A particle in a wavy disc with the harmonics 3 and 4

A hard wall follows (1.25ρ cos t, ρ sin t), with ρ = 1 + 0.1 cos 3t + 0.05 cos 4t. Bound the lowest eigenvalue λ of the continuum −∇² inside.

Bounds, including those on the sums u and v, are rounded outwards (lower ones down, upper ones up). Percentages come from the printed bounds.

The area is 1.2578125π, so Faber–Krahn gives λ ≥ 4.597. In polar coordinates, these two sums solve −∇²ψ = k²ψ exactly, for k = 2.16 and 2.25:

u = J₀(2.16r) − 0.08 J₁(2.16r) cos θ + 0.25 J₂(2.16r) cos 2θ + 0.58 J₃(2.16r) cos 3θ + 0.84 J₄(2.16r) cos 4θ
v = J₀(2.25r) − 0.18 J₁(2.25r) cos θ + 0.21 J₂(2.25r) cos 2θ + 0.46 J₃(2.25r) cos 3θ + 0.64 J₄(2.25r) cos 4θ

Along the part of the wall that symmetry doesn't repeat, with each term rounded to four decimals and left out if that gives zero:

t | r, θ | u on the wall | v on the wall
0° | 1.438, 0.0° | −0.2936 − 0.0239 + 0.1215 + 0.1898 + 0.1229 = 0.1167 | −0.3289 − 0.0445 + 0.1012 + 0.1603 + 0.1054 = −0.0065
15° | 1.353, 12.1° | −0.2327 − 0.0287 + 0.1104 + 0.1380 + 0.0680 = 0.0550 | −0.2747 − 0.0567 + 0.0932 + 0.1175 + 0.0586 = −0.0621
30° | 1.163, 24.8° | −0.0540 − 0.0359 + 0.0726 + 0.0342 − 0.0100 = 0.0069 | −0.1042 − 0.0762 + 0.0627 + 0.0295 − 0.0087 = −0.0969
45° | 0.995, 38.7° | 0.1384 − 0.0351 + 0.0211 − 0.0390 − 0.0334 = 0.0520 | 0.0886 − 0.0773 + 0.0186 − 0.0341 − 0.0293 = −0.0335
60° | 0.935, 54.2° | 0.2132 − 0.0269 − 0.0281 − 0.0730 − 0.0237 = 0.0615 | 0.1651 − 0.0598 − 0.0248 − 0.0639 − 0.0208 = −0.0042
75° | 0.972, 71.5° | 0.1668 − 0.0144 − 0.0748 − 0.0695 + 0.0093 = 0.0174 | 0.1175 − 0.0319 − 0.0658 − 0.0607 + 0.0082 = −0.0327
90° | 1.050, 90.0° | 0.0729 − 0.1020 + 0.0445 = 0.0154 | 0.0222 − 0.0892 + 0.0390 = −0.0280
105° | 1.116, 108.5° | −0.0032 + 0.0132 − 0.0864 + 0.0957 + 0.0151 = 0.0344 | −0.0540 + 0.0283 − 0.0750 + 0.0830 + 0.0132 = −0.0045
120° | 1.148, 125.8° | −0.0383 + 0.0235 − 0.0349 + 0.1178 − 0.0483 = 0.0198 | −0.0889 + 0.0501 − 0.0302 + 0.1019 − 0.0422 = −0.0093
135° | 1.155, 141.3° | −0.0462 + 0.0311 + 0.0244 + 0.0548 − 0.0557 = 0.0084 | −0.0966 + 0.0662 + 0.0212 + 0.0474 − 0.0486 = −0.0104
150° | 1.163, 155.2° | −0.0540 + 0.0359 + 0.0726 − 0.0342 − 0.0100 = 0.0103 | −0.1042 + 0.0762 + 0.0627 − 0.0295 − 0.0087 = −0.0035
165° | 1.178, 167.9° | −0.0707 + 0.0380 + 0.1031 − 0.1052 + 0.0437 = 0.0089 | −0.1206 + 0.0803 + 0.0890 − 0.0908 + 0.0381 = −0.0040
180° | 1.188, 180.0° | −0.0802 + 0.0384 + 0.1137 − 0.1327 + 0.0675 = 0.0067 | −0.1299 + 0.0810 + 0.0980 − 0.1144 + 0.0588 = −0.0065

A fine grid with a bound on the second derivative proves u ≥ 0.0062 and v ≤ −0.0027 on the whole wall. As v(0) = 1, a nodal domain of v lies inside, so λ ≤ 2.25² = 5.0625. If u were negative somewhere inside, that nodal domain would have the level 2.16², and so by Faber–Krahn an area of at least 1.239π. For r ≤ 0.15, |Jₘ(x)| ≤ (x/2)ᵐ/m! gives u ≥ J₀(0.324) − 0.017 > 0. The remaining area 1.2353125π is too small. So u is positive, and by Barta λ ≥ 2.16² = 4.6656. Linear programs for the coefficients, which must leave a margin for the gaps in the grid, give:

highest order | lower | upper | gap/upper | time
0 | 2.79 | 6.63 | 58% | 0.1 s
1 | 3.32 | 5.52 | 40% | 0.2 s
2 | 3.82 | 5.52 | 31% | 0.2 s
4 | 4.72 | 5.04 | 6.3% | 0.4 s
7 | 4.81 | 4.95 | 2.8% | 0.5 s
11 | 4.853 | 4.901 | 0.98% | 0.8 s
17 | 4.869 | 4.884 | 0.31% | 1.4 s

The best lower bound, 4.869, beats Faber–Krahn by 5.9%.